Electrons at fillings 1/7, 3/10 and 1/2 of the n = 2 Landau level, above a metal gate

Spin-polarized electrons on the infinite plane are confined to the n = 2 Landau level, with ν particles per flux quantum. Lengths are in magnetic lengths ℓ, and energies in e²/ℓ. A metal plane at distance 4 gives each charge an opposite image. The pair potential is v(r) = 1/r − 1/√(r² + 64), with transform v̂(k) = 2π(1 − exp(−8k))/k. The level's form factor is F = 1 − x + (1/8)x², with x = k². We bound ε, the least interaction energy per particle less the uniform mean field, in this projected model.

Bounds are rounded outwards: lower ones and their terms down, and upper ones (the trial states' energies) up. Gaps and percentages come from the printed numbers.

The guiding centres Rⱼ have a structure factor s = ⟨|Σⱼ exp(ik·Rⱼ)|²⟩/N ≥ 0, averaged over angles and without the mean density's peak. Write x = k² and [f] = ∫s f exp(−x/2) dx. A particle has on average aₘ = 2ν − 2(−1)ᵐ + [Lₘ] ≥ 0 partners of relative angular momentum m, with Laguerre's Lₘ(x). The statistics make aₘ = 0 for even m. With U = (1 − x + (1/8)x²)² v̂/(4π), ε = ε₀ + [U]/2, where ε₀ = −½∫U exp(−x/2) dx = −0.34313, rounded down. Since s ≥ 0, any W ≤ U has [W] ≤ [U]. A certificate is a W whose moment the constraints bound from below. Interval arithmetic proves each inequality for all x > 0.

Those are the pair constraints. For three-fermion operators O, ⟨O†O + OO†⟩ ≥ 0 gives matrix conditions on the same unknowns. T2 is for a pair with odd m and a hole with angular momentum j about it, up to some m + j. Its diagonal is aₘ/4 + [ψ] ≥ 1, where ψ = 2(i!/(i + l)!) xˡ Lᵢ⁽ˡ⁾(x)² exp(−x/2), i = min(m, j) and l = |m − j|. T1 is for three particles, up to some total angular momentum, and starts with 3a₁ + a₃ ≥ 16 − 16/(3ν).

ν = 1/7.
W = 0.086L₀ + 0.045L₂ + 0.021L₃ + 0.067L₄ + 0.014L₅ = 0.233 − 0.491x + 0.65x²/2 − 0.429x³/6 + 0.137x⁴/24 − 0.014x⁵/120 ≤ U

x | 0.5 | 1.2 | 2 | 5.1 | 7 | 13.1
U | 0.1989 | 0.0002 | 0.0884 | 0.1595 | 0.0030 | 12.08
W | 0.0602 | −0.0002 | 0.0666 | 0.1569 | −0.0586 | 11.94

So [W] = 0.326 − 0.466ν + 0.021a₃ + 0.014a₅, and ε ≥ −0.34313 + 0.12971 = −0.21342.

ν = 3/10. Use T2 for m = 3 and j = 2, with ψ = (2/3)x(3 − 3x + (1/2)x²)² exp(−x/2). The optimum with pair constraints alone violates it, with a₃/4 + [ψ] = 0.789.
W = 0.0848L₀ + 0.0394L₂ + 0.02495L₃ + 0.0679L₄ + 0.0109L₅ + 0.0246ψ = 0.22795 − 0.47975x + 0.63065x²/2 − 0.40555x³/6 + 0.1224x⁴/24 − 0.0109x⁵/120 + 0.0246ψ ≤ U

x | 0.5 | 1.2 | 2 | 3.9 | 6.9 | 10 | 15
U | 0.1989 | 0.0002 | 0.0884 | 0.2526 | 0.0005 | 1.937 | 25.76
W | 0.0756 | 0.00002 | 0.0798 | 0.2524 | −0.0007 | 1.873 | 25.75

So [W] = 0.3371 − 0.4559ν + 0.0188a₃ + 0.0109a₅ + 0.0246(a₃/4 + [ψ] − 1), and ε ≥ −0.34313 + 0.10016 = −0.24297.

ν = 1/2. Use T2 for m = 1 and j = 1, with ψ = 2(1 − x)² exp(−x/2). The optimum with pair constraints alone violates it, with a₁/4 + [ψ] = 0.822.
W = 0.053L₀ + 0.014L₁ + 0.032L₂ + 0.054L₄ + 0.007L₅ + 0.056ψ = 0.16 − 0.329x + 0.426x²/2 − 0.286x³/6 + 0.089x⁴/24 − 0.007x⁵/120 + 0.056ψ ≤ U

x | 0.5 | 1.3 | 2 | 4 | 5.8 | 10 | 15.7
U | 0.1989 | 0.0035 | 0.0884 | 0.2500 | 0.0735 | 1.937 | 32.76
W | 0.0648 | 0.0032 | 0.0713 | 0.2274 | 0.0724 | 1.814 | 32.71

So [W] = 0.292 − 0.32ν + 0.007a₅ + 0.056(a₁/4 + [ψ] − 1), and ε ≥ −0.34313 + 0.06600 = −0.27713.

Upper bounds come from Hartree–Fock states. Uniform occupation gives νε₀, and each density wave adds its direct energy less its exchange. One crystal with nearly the same aₘ as another is left out.

State | ν = 1/7 | ν = 3/10 | ν = 1/2
uniform occupation | −0.0490 | −0.1029 | −0.1715
stripes | −0.1522 (period 6.4) | −0.2053 (period 6.1) | −0.2503 (period 6.2)
triangular Wigner crystal | −0.1821 | −0.1949 | −0.2319
triangular crystal of 2-particle bubbles | −0.1386 | −0.2184 | −0.2407
triangular crystal of 3-particle bubbles | – | −0.2036 | −0.2491
triangular crystal of 4-particle bubbles | – | −0.1715 | −0.2474

Optimized lower bounds follow, first from the pair constraints up to a given m, and last with one group of them left out.

Constraints | ν = 1/7 | ν = 3/10 | ν = 1/2 | Time
s ≥ 0 alone | −0.3432 | −0.3432 | −0.3432 | –
m ≤ 1 | −0.3432 | −0.3432 | −0.3432 | 0.1 s
m ≤ 3 | −0.3432 | −0.3432 | −0.3432 | 0.1 s
m ≤ 5 | −0.2116 | −0.2470 | −0.2818 | 0.07 s
m ≤ 7 | −0.1985 | −0.2429 | −0.2812 | 0.08 s
m ≤ 11 | −0.1947 | −0.2426 | −0.2810 | 0.09 s
m ≤ 15 | −0.1947 | −0.2424 | −0.2809 | 0.1 s
m ≤ 19 | −0.1946 | −0.2424 | −0.2809 | 0.1 s
pairs and T1 to 15 | −0.1946 | −0.2424 | −0.2703 | 0.2 s
pairs and T2 to 4 | −0.1946 | −0.2421 | −0.2762 | 0.1 s
pairs and T2 to 10 | −0.1946 | −0.2394 | −0.2709 | 0.4 s
pairs and T1 to 15 and T2 to 16 | −0.1943 | −0.2378 | −0.2676 | 1.2 s
m ≤ 19 without the statistics' zeros | −0.1946 | −0.2428 | −0.2815 | –
m ≤ 19 without aₘ ≥ 0 | −0.2369 | −0.2564 | −0.2812 | –

With gaps relative to the best trial state's gain over uniform occupation:
At ν = 1/7, −0.1943 ≤ ε ≤ −0.1821 (9.2%); T1 and T2 close 2.4% of the gap that pairs leave.
At ν = 3/10, −0.2378 ≤ ε ≤ −0.2184 (17%); T1 and T2 close 19% of the gap that pairs leave.
At ν = 1/2, −0.2676 ≤ ε ≤ −0.2503 (22%); T1 and T2 close 43% of the gap that pairs leave.

The first amplitudes at the relaxations' optima are uncertified, and 0 means under 0.0005.

m | 1 | 3 | 5 | 7
pseudopotential Vₘ | 0.248 | 0.207 | 0.155 | 0.105
ν = 1/7: aₘ with pair constraints | 0 | 0 | 0 | 0
with T1 and T2 | 0 | 0 | 0 | 0
in the best trial state | 0 | 0.01 | 0.10 | 0.39
ν = 3/10: aₘ with pair constraints | 1.01 | 0 | 0 | 0.68
with T1 and T2 | 1.06 | 0 | 0 | 2.41
in the best trial state | 1.02 | 0.20 | 0.73 | 1.33
ν = 1/2: aₘ with pair constraints | 2.11 | 0.88 | 0 | 5.42
with T1 and T2 | 1.86 | 1.27 | 1.02 | 2.76
in the best trial state | 1.96 | 1.29 | 1.61 | 1.96